A Landau-level droplet of seven spin-polarized fermions at L = 37 with Gaussian repulsion: bounds from smaller clusters

Seven spin-polarized fermions in the plane are restricted to one Landau level, with orbitals of angular momentum 0, 1, 2, … and total angular momentum L = 37, which leaves 164 states. A pair of relative angular momentum m (odd) has the energy V_m = (9/10)^m, as for a Gaussian potential in the lowest level. Bound the least interaction energy E.

Bounds are rounded outwards (lower ones down, upper ones up), the certificate's constant down, and the first term of each S(x) up. Gaps come from the printed numbers.

The energy is Σ V_m n_m, where n_m ≥ 0 is the mean number of pairs with that m, so conditions on the n_m bound it from below. The m of the 21 pairs sum to 7/2 times the part of L that isn't in the centre of mass, so Σ m n_m ≤ 7·37/2 = 129.5, a mean m ≤ 37/6. The optimum, on the convex hull of V_m, is n₅ = 8.75 and n₇ = 12.25, with V₅ ≈ 0.5905 and V₇ ≈ 0.4783, so E ≥ 8.75·0.5905 + 12.25·0.4783 → 11.02.

The guiding-centre structure factor at wave number √x is a mean square. Averaged over directions, that says S(x) = 3.5 exp(x/2) + Σ n_m L_m(x) ≥ 0, with Laguerre's L_m. With the first term rounded up, that optimum has S(0.6) ≈ 4.73 + 8.75·(−0.534) + 12.25·(−0.504) ≈ −6.1. Imposing it at 19 points up to x = 5 gives 11.72, at n₁ ≈ 5.04, n₅ ≈ 5.38, n₉ ≈ 9.39 and n₁₁ ≈ 1.19 (rounded afterwards). The rounded certificate is V_m ≥ 0.8889 − 0.0483 m + 0.137 L_m(0.5) + 0.00458 L_m(3) for m = 1, 3, …, 37, so E ≥ 21·0.8889 − 0.0483·129.5 − 0.137·4.5 − 0.00458·15.69 ≥ 11.72.

Clusters give another bound. Let e_k(M) be the least energy of k particles with angular momentum M. Any k of the seven have the same energy per pair as the whole, and a mean internal M ≤ 37(k − 1)/6, so the lower convex hull of e_k over all M ≤ 37 bounds that energy. Only M near the mean are listed, but the hull also takes in the others, bounded by diagonalization or by the hull for k − 1.
k = 3, mean M ≤ 37/3: for M = 8 to 17, e₃ ≥ 2.0288, 1.8906, 1.8762, 1.7532, 1.6209, 1.6209, 1.5152, 1.3897, 1.3897, 1.3093. The hull rests on M = 12 and 15, so E ≥ (21/3)·[(8/9)·1.6209 + (1/9)·1.3897] ≥ 11.16.
k = 4, mean M ≤ 37/2: for M = 14 to 23, e₄ ≥ 3.7809, 3.7142, 3.5895, 3.4681, 3.3299, 3.2917, 3.1792, 3.068, 2.9384, 2.9278. The hull rests on M = 18 and 22, so E ≥ (21/6)·[(7/8)·3.3299 + (1/8)·2.9384] ≥ 11.48.
k = 5, mean M ≤ 74/3: for M = 20 to 29, e₅ ≥ 6.1757, 6.1061, 5.9525, 5.7996, 5.6774, 5.5188, 5.4584, 5.331, 5.1973, 5.0925. The hull rests on M = 20 and 25, so E ≥ (21/10)·[(1/15)·6.1757 + (14/15)·5.5188] ≥ 11.68.
k = 6, mean M ≤ 185/6: for M = 26 to 35, e₆ ≥ 9.2169, 9.0155, 8.9686, 8.7826, 8.6019, 8.4456, 8.3135, 8.1306, 8.0856, 7.9268. The hull rests on M = 27 and 33, so E ≥ (21/15)·[(13/36)·9.0155 + (23/36)·8.1306] ≥ 11.83.

From above, the best single configuration, in the orbitals 2, 3, 4, 5, 6, 8, 9, has n₁, n₃, …, n₁₅ ≈ 4.89, 3.17, 3.42, 3.12, 2.70, 1.82, 1.02, 0.48 and, from all its unrounded n_m, E ≤ 12.27. Diagonalization gives 4.31, 3.60, 3.17, 3.48, 2.31, 1.73, 1.26, 0.76 and E ≤ 12.02.
bound | largest matrix | E ≥ | gap/12.02 | time
pairs | 1 | 11.02 | 8.3% | –
pairs and S(x) | 1 | 11.72 | 2.5% | 8 ms
k = 3 | 24 | 11.16 | 7.2% | 10 ms
k = 4 | 206 | 11.48 | 4.5% | 50 ms
k = 5 | 333 | 11.68 | 2.8% | 70 ms
k = 6 | 391 | 11.83 | 1.6% | 80 ms

For L = 34 to 39, the best of these methods, rerun at each L, put E in [12.34, 12.48], [12.17, 12.26], [12.00, 12.19], [11.83, 12.02], [11.65, 11.82], [11.48, 11.64]. So it falls strictly on reaching L = 35, 38 and 39, where the lowest state can't be a centre-of-mass excitation.